Three different atoms in a one-dimensional trap

Atoms A, B and C of masses 1, 2 and 2 move on a continuous line, each in a harmonic trap with ħ = ω = 1. Pairs repel by gδ(x − x′), with g(AB) = 3, g(AC) = 0.5 and g(BC) = 10. E is the third level of odd parity of the internal motion, without the centre of mass's ½.

Bounds are rounded outwards (lower ones down, upper ones up). Gaps come from the printed numbers.

In mass-scaled coordinates this is a plane oscillator, where a pair of reduced mass μ makes a δ line of strength γ = g√μ: 3√(2/3) = 2.4495 for AB, 0.5√(2/3) = 0.40825 for AC and 10√1 = 10.000 for BC. Each ordering fills a wedge of angle φ, with cos²φ = (2/3) × (2/3)/1² = 4/9 (48.19°) for BAC, cos²φ = (2/3) × 1/2² = 1/6 (65.91°) for ABC and cos²φ = (2/3) × 1/2² = 1/6 (65.91°) for ACB. Free levels are 2, 2, 4, 4, 4, 4, 6, 6, …, and hard cores on all three pairs give 1 + 180°/48.19° in BAC, so 4 ≤ E ≤ 4.736.

Weinstein weakens each line by letting it act on only n Hermite modes. With G their free resolvent, each negative eigenvalue of 1/γ + G(ε) is a level lifted above ε. One mode for each line lifts this level by less than 0.01.

Rayleigh–Ritz with polynomials in each wedge's polar coordinates gives upper bounds. Gaps are relative to the shift from 4, about 0.0743.
n | trial functions | lower | upper | gap | time
1 | hard cores | 4.00 | 4.74 | 996% | 90 ms
2 | 18 | 4.07 | 4.22 | 202% | 0.13 s
4 | 60 | 4.074231 | 4.074301 | 0.094% | 0.14 s
8 | 126 | 4.0742550 | 4.0742581 | 0.0042% | 0.21 s
16 | 270 | 4.07425753 | 4.07425795 | 0.00057% | 0.37 s
So 4.07425753 ≤ E ≤ 4.07425795. Eight modes give 4.011 without AB (whose trial ⟨V⟩ is 0.041), 4.048 without AC (whose trial ⟨V⟩ is 0.025) and 4.040 without BC (whose trial ⟨V⟩ is 0.004).

The same methods enclose the other low levels of this symmetry.
level | free | bounds (lower at n = 8) | all cores hard
lowest | 2 | [2.653535, 2.653580] | 1 + 180°/65.91° ≈ 3.731 in ABC
second | 2 | [3.302886, 3.302950] | 1 + 180°/65.91° ≈ 3.731 in ACB
fourth | 4 | [4.59909, 4.59923] | 3 + 180°/65.91° ≈ 5.731 in ABC
fifth | 4 | [5.23550, 5.23576] | 3 + 180°/65.91° ≈ 5.731 in ACB
sixth | 4 | [5.461397, 5.461404] | 1 + 360°/65.91° ≈ 6.462 in ABC

Scaling all couplings:
g(AB), g(AC), g(BC) | lower at n = 16 | upper
0.3, 0.05, 1 | 4.0075944 | 4.0075945
1.5, 0.25, 5 | 4.0377849 | 4.0377851
6, 1, 20 | 4.1407793 | 4.1407806
30, 5, 100 | 4.4433443 | 4.4433460